Delsarte–Yudin and Cohn–Woo three-point bounds for 33 axes on ℝP⁶ with the Gaussian core exp(−5r²)

N = 33 undirected axes in ℝ⁷ act as classical particles. Two at an angle θ have the distance r = sin θ. The energy E sums exp(−5r²) over all 528 pairs, and E₀ is its minimum.

Bounds are rounded outwards (lower ones down, upper ones up). The percentages that pairs and triples leave or close come from the printed bounds.

With t = cos²θ, a pair has f(t) = exp(5t − 5). The zonal polynomials of ℝP⁶ are P₁ = (7t − 1)/6, P₂ = (33t² − 18t + 1)/16, P₃ = (143t³ − 143t² + 33t − 1)/32, P₄ = (4199t⁴ − 6188t³ + 2730t² − 364t + 7)/384, … By the addition theorem, each structure factor S_k = 1 + (2/33) Σ_pairs P_k(t) is a sum of squares. For h = Σ c_k P_k,
E = 544.5 c₀ − 16.5 h(1) + Σ_pairs (f − h) + 16.5 Σ_(k≥1) c_k S_k,
so E₀ ≥ 544.5 c₀ − 16.5 h(1) if h ≤ f and c₁, c₂, … ≥ 0.

Where should h touch f? The uniform moments are ⟨t^j⟩ = 1/7, 1/21, 5/231, … If S₁ to S_m vanished, a particle's 32 partners would have Σ t^j = 33⟨t^j⟩ − 1 = 26/7, 4/7, −2/7, … up to j = m. Rule m, the Gauss or Radau quadrature for these sums, puts w partners at each root t of a polynomial. As f's derivatives are nonnegative, its Hermite interpolant there is an h ≤ f. Each has c_k ≥ 0, and proves E₀ ≥ 16.5 Σ w f. The last column is the rule's own 1 + Σ w P_(m+1)(t), which no real configuration can make negative. All entries are calculated from the unrounded t and w.
m | polynomial | t (w) | f(t) | lower bound | S_(m+1)
1 | 112t − 13 | 0.116 (32) | 0.01204 | 6.356 | −0.29
2 | t(13t − 2) | 0 (7.86), 2/13 (24.14) | 0.006738, 0.01454 | 6.6661 | 1.7
At m = 3, 55t² + 138t − 17 has a root outside (0, 1). Rule 2 has S₄ = 0.86, S₅ = 0.82, S₆ = 1.3, S₇ = 0.79, S₈ = 1.1, and nothing negative up to k = 14, so by duality those degrees add nothing.

For an explicit h of degree 2, round the nodes to 0, 0.15, 0.15 (doubled where h is tangent). Calculated unrounded and shown to 7 decimals, f's divided differences are
order 0: 0.0067379, 0.0142642, 0.0142642
order 1: 0.0501752, 0.0713212
order 2: 0.1409728
h = 0.0067379 + 0.0501752t + 0.1409728t(t − 0.15)
= 0.0067379 + 0.0290293t + 0.1409728t²
= 0.017598 + 0.0907916 P₁ + 0.0683505 P₂.
Here f − h = t(t − 0.15)² f⁽³⁾(ξ)/6 ≥ 0, h(1) = 0.1767401 and E₀ ≥ 6.665.

Could real particles follow rule 2? Call its shells A, B. The polynomials ℓ_a = Σ ℓ_ak P_k that are 1 on shell a and 0 on the others are 0.0714 − 5.5714 P₁, 0.9286 + 5.5714 P₁. Sums of their products would be uniform averages, so a pair in shell c, at t, would carry 33 Σ ℓ_ak ℓ_bk P_k(t)/n_k − ℓ_a(1)δ_bc − ℓ_b(1)δ_ac triangles with the other sides a and b, where n_k = 1, 27 counts harmonics. The table uses the unrounded t and ℓ.
ab on c | Gram determinant (best signs) | count
AA on A | 1 | 4.845
AB on A | 0.846 | 2.012
BB on A | 0.692 | 22.131
AA on B | 0.846 | 0.655
AB on B | 0.692 | 7.202
BB on B | 0.659 | 15.94
The counts aren't all integers.

For three distinct particles x, y, z let u = x·y, v = x·z, p = y·z − uv and q = (1 − u²)(1 − v²). The zonal polynomials of the azimuths about x become Q₀ = 1, Q₁ = p, Q₂ = (6p² − q)/5, Q₃ = (8p³ − 3pq)/5, Q₄ = (80p⁴ − 48p²q + 3q²)/35, Q₅ = (24p⁵ − 20p³q + 3pq²)/7, … Averaged over triples, for i, j of the parity of k, M_k[i, j] = 31⟨u^i v^j Q_k⟩ + ⟨u^(i+j) (1 − u²)^k⟩ is positive semidefinite, by the same addition theorem, and the Gram determinant requires q ≥ p². A semidefinite program adds this up to total degree D, and interval arithmetic verifies its bound (D = 20 lost precision and is left out).
D | moments | nearest shells t (w) with w > 0.06, uncertified | lower bound | seconds
8 | 14 | 0 (7.9), 0.15 (24.1) | no gain | 0.2
12 | 33 | 0 (7.9), 0.15 (24.1) | no gain | 0.2
16 | 63 | 0 (7.9), 0.15 (24.1) | no gain | 0.5

The best of 1000 numerical descents has, numerically, 33 inequivalent sites, with t from 1×10⁻⁵ to 0.246. Its verified energy gives 6.6661 ≤ E₀ ≤ 6.7152. Random positions average 12.194, so the correlation energy (the amount that the upper bound saves) is 5.479. Pairs alone leave 0.90% of the correlation energy. Triples close 0% of that at D = 8, 0% at D = 12 and 0% at D = 16, leaving 0.90%.